Bounds on the lowest ²Σ⁺ and ⁴Σ⁺ levels of three electrons on charges 5/2 and 5/4 at R = 0.6 bohr

Three electrons move in the continuum around fixed point charges: X(1) and X(2) are a distance R apart, where R = 0.6. In atomic units Ĥ = h₁ + h₂ + h₃ + 1/r₁₂ + 1/r₁₃ + 1/r₂₃, with h = −∇²/2 − (5/2)/r_X(1) − (5/4)/r_X(2). Energies omit the Coulomb energy among the centres, (25/8)/0.6 ≈ 5.208. The point group is C∞v, of whose rotations about the z axis only multiples of 45° are used to sort the states. In each of the sectors ²Σ⁺ (totally symmetric) and ⁴Σ⁺, the levels are E₀ ≤ E₁ ≤ …, with each multiplet counted once. Enclose E₀.

Bounds are rounded outwards (lower ones and ρ down, upper ones up). Percentage gaps come from the printed numbers.

The simplest bound unites the centres. With the hydrogen-like g_A = −∇²/2 − 3.75/r_A, h = (2/3)g_X(1) + (1/3)g_X(2), so dropping the repulsion and filling each g's shells gives at least −15.8203125 for doublets (1s² 2s) and −10.546875 for quartets (1s 2s 2p). The states of h below −0.37 are counted by the eigenvalues above 1 of its Birman–Schwinger kernel. Expanding that in 1300 Sturmians, with a bound on the rest, shows that eigenvalue number 31 is at most 0.894, so there are only 30: 10×σ + 6×π + 3×δ + φ. Gaussian orbitals |i⟩ approximate those, and 5×σ + 3×π + δ more allow for correlation. Bounds on their residuals prove h ≥ Σ eᵢ|i⟩⟨i| − 0.37(1 − P), where P projects on all 43. These are the main ones used below, with their radius about the centre of charge, their mean inverse distance from each kind of centre (which shows where they sit) and their e:

orbital | √⟨r²⟩ | ⟨1/r_X(1)⟩ | ⟨1/r_X(2)⟩ | e
1σ | 0.615 | 2.63 | 1.82 | −5.159
2σ | 1.30 | 1.10 | 1.25 | −1.988
1π | 1.55 | 0.86 | 0.82 | −1.660
3σ | 2.02 | 0.77 | 0.65 | −1.493
4σ | 3.3 | 0.46 | 0.49 | −0.841
5σ | 2.9 | 0.43 | 0.43 | −0.794
1δ | 3.0 | 0.41 | 0.40 | −0.771
6σ | 4.3 | 0.36 | 0.33 | −0.700
1φ | 5.1 | 0.23 | 0.23 | −0.438

Without repulsion a configuration has its bare energy, the sum of its e. Bazley's projection restores part of the repulsion: by Cauchy–Schwarz, 1/r₁₂ is at least the operator that is (Q r₁₂ Q)⁻¹ on a set Q of orbital pairs and 0 elsewhere. One use of it is to split Ĥ into pairs, as half the sum of hᵢ + hⱼ + 2/rᵢⱼ. Each term is then above −5.717 (³Σ⁺) as a triplet and −7.443 (¹Σ⁺) as a singlet. That gives (3/4)(−5.717 − 7.443) ≥ −9.870 for doublets, which have on average 3/2 pairs of each kind, and (3/2)(−5.717) ≥ −8.576 for quartets, whose three pairs are all triplets. With the three projected repulsions kept together, a state with an electron outside P is only known to lie above the other two electrons' bound plus that electron's −0.37. That is a ceiling on the bounds, at −8.796 − 0.37 = −9.166 for doublets and −6.368 − 0.37 = −6.738 for quartets. With all pairs in Q, the sectors with the lowest bounds are:

sector | lowest configuration | bare | configurations | E₀ ≥
²Σ⁺ | (1σ)² 2σ | −5.159 − 5.159 − 1.988 = −12.306 | 2990 | −9.313
²Π | (1σ)² 1π | −5.159 − 5.159 − 1.660 = −11.978 | 4382 | −9.206
²Δ | (1σ)² 1δ | −5.159 − 5.159 − 0.771 = −11.089 | 3284 | ceiling
²Φ | (1σ)² 1φ | −5.159 − 5.159 − 0.438 = −10.756 | 2238 | ceiling
⁴Σ⁺ | 1σ 2σ 3σ | −5.159 − 1.988 − 1.493 = −8.640 | 1265 | −6.926
⁴Π | 1σ 2σ 1π | −5.159 − 1.988 − 1.660 = −8.807 | 2070 | −6.881
⁴Σ⁻ | 1σ (1π)² | −5.159 − 1.660 − 1.660 = −8.479 | 1020 | ceiling
⁴Δ | 1σ 2σ 1δ | −5.159 − 1.988 − 0.771 = −7.918 | 1523 | ceiling
⁴Φ | 1σ 1π 1δ | −5.159 − 1.660 − 0.771 = −7.590 | 1030 | ceiling

The next bare energies in ²Σ⁺ are (1σ)² 3σ at −11.811, (1σ)² 4σ at −11.159 and (1σ)² 5σ at −11.112. The next bare energies in ⁴Σ⁺ are 1σ 2σ 4σ at −7.988, 1σ 2σ 5σ at −7.941 and 1σ 2σ 6σ at −7.847. With Q limited to pairs of the lowest orbitals (34 s in all), the ceiling and the first two levels' bounds are:

orbitals | ²Σ⁺ ceiling | E₀ ≥ | E₁ ≥ | ⁴Σ⁺ ceiling | E₀ ≥ | E₁ ≥
2 | −9.391 | −10.515 | −9.863 | −7.190 | −7.937 | −7.608
4 | −9.385 | −10.509 | −9.857 | −7.023 | −7.937 | −7.495
5 | −9.356 | −9.828 | −9.781 | −6.805 | −7.277 | −7.230
7 | −9.352 | −9.683 | −9.538 | −6.791 | −7.122 | −6.992
13 | −9.350 | −9.681 | −9.533 | −6.790 | −7.121 | −6.989
17 | −9.341 | −9.524 | −9.442 | −6.785 | −6.992 | −6.821
30 | −9.337 | −9.519 | −9.437 | −6.784 | −6.989 | ceiling
36 | −9.298 | −9.471 | −9.392 | −6.766 | −6.965 | ceiling
43 | −9.166 | −9.313 | −9.245 | −6.738 | −6.926 | ceiling

For a normalized ψ of K symmetrized correlated Gaussians, λ = ⟨Ĥ⟩ is an upper bound and r = (Ĥ − λ)ψ is the residual. If λ < ρ ≤ E₁, then (Ĥ − E₀)(Ĥ − ρ) ≥ 0, which gives Temple's E₀ ≥ λ − ‖r‖²/(ρ − λ). Even with half its kinetic energy, h is certified to stay above −8.6. So with T the electrons' kinetic energy and any s > 0, Ĥ + c ≥ (T + s)/2 for c = 25.8 + s/2. Dividing the product by Ĥ + c discounts the residual's short wavelengths, and gives the weighted bound E₀ ≥ λ − μ(ρ + c)/(ρ − λ) for a certified μ ≥ 2⟨r|(T + s)⁻¹|r⟩. Both norms are rounded up far enough to cover the rounding of λ.

In ²Σ⁺, 16, 32, 64 and 128 correlated Gaussians give the upper bounds −9.189, −9.211, −9.221 and −9.224. Temple's inequality cannot start, since E₁ is only known to exceed −9.245, which is not above any of them.

⁴Σ⁺ has ρ = −6.738, s = 10 and c = 30.8:

K | λ | ‖r‖² | μ | Temple's bound | weighted bound | seconds
4 | −6.705 | 11.8 | 0.188 | no bound | no bound | 0.3
8 | −6.839 | 11.5 | 0.113 | −120.8 | −33.760 | 0.8
16 | −6.891 | 5.83 | 0.0326 | −45.0 | −12.018 | 1.9
32 | −6.906 | 4.31 | 0.00988 | −32.6 | −8.322 | 4.8
64 | −6.911 | 2.17 | 0.00217 | −19.5 | −7.213 | 13
128 | −6.9125 | 1.07 | 0.000440 | −13.05 | −6.9732 | 36
256 | −6.9127 | 0.733 | 0.000118 | −11.11 | −6.9290 | 120

In the last row ρ − λ = 0.1747, so the weighted bound subtracts 0.000118·24.062/0.1747 ≤ 0.0163.

Here are the lower bounds together. In brackets is each one's gap to the best upper bound, relative to the ionization energy (the ion's ground energy, from a separate trial function, less this level's upper bound: −8.721 + 9.224 = 0.503 for ²Σ⁺) and the mean electron repulsion (1.503 for ⁴Σ⁺).

method | ²Σ⁺ | ⁴Σ⁺
united centres | −15.821 (1312%) | −10.547 (242%)
bare | −12.306 (613%) | −8.640 (115%)
pairs | −9.870 (128%) | −8.576 (111%)
Bazley, 43 orbitals | −9.313 (18%) | −6.926 (0.88%)
Temple | no bound | −11.11 (279%)
weighted | no bound | −6.9290 (1.1%)
E₀ ∈ | [−9.313, −9.224] | [−6.926, −6.9127]

⁴Σ⁺ − ²Σ⁺ is in [2.298, 2.4003], and the first row whose bound on ⁴Σ⁺ proves that order is "bare". Adding at least 5.208 for the centres puts ²Σ⁺ above −4.105, at least 1.461 above separated centres with two 1s electrons on a charge 5/2 and one 1s electron on a charge 5/4 (at most −(5/2 − 5/16)² − 25/32 ≤ −5.566, by a screened 1s² trial function). The lowest doublet is ²Σ⁺, as the same methods give ²Π ≥ −9.206 and at least −9.166 in every other sector. The lowest quartet is ⁴Σ⁺, as the same methods give ⁴Π ≥ −6.881 and at least −6.738 in every other sector. The last trial functions have these means, which are not bounds (Σ runs over the electrons or their pairs, and equivalent centres are averaged):

state | kinetic energy | r₁₂ | Σ1/rᵢⱼ | Σ1/r_X(1) | Σ1/r_X(2)
²Σ⁺ | 6.879 | 1.92 | 2.517 | 5.396 | 4.105
⁴Σ⁺ | 5.647 | 2.57 | 1.503 | 4.000 | 3.251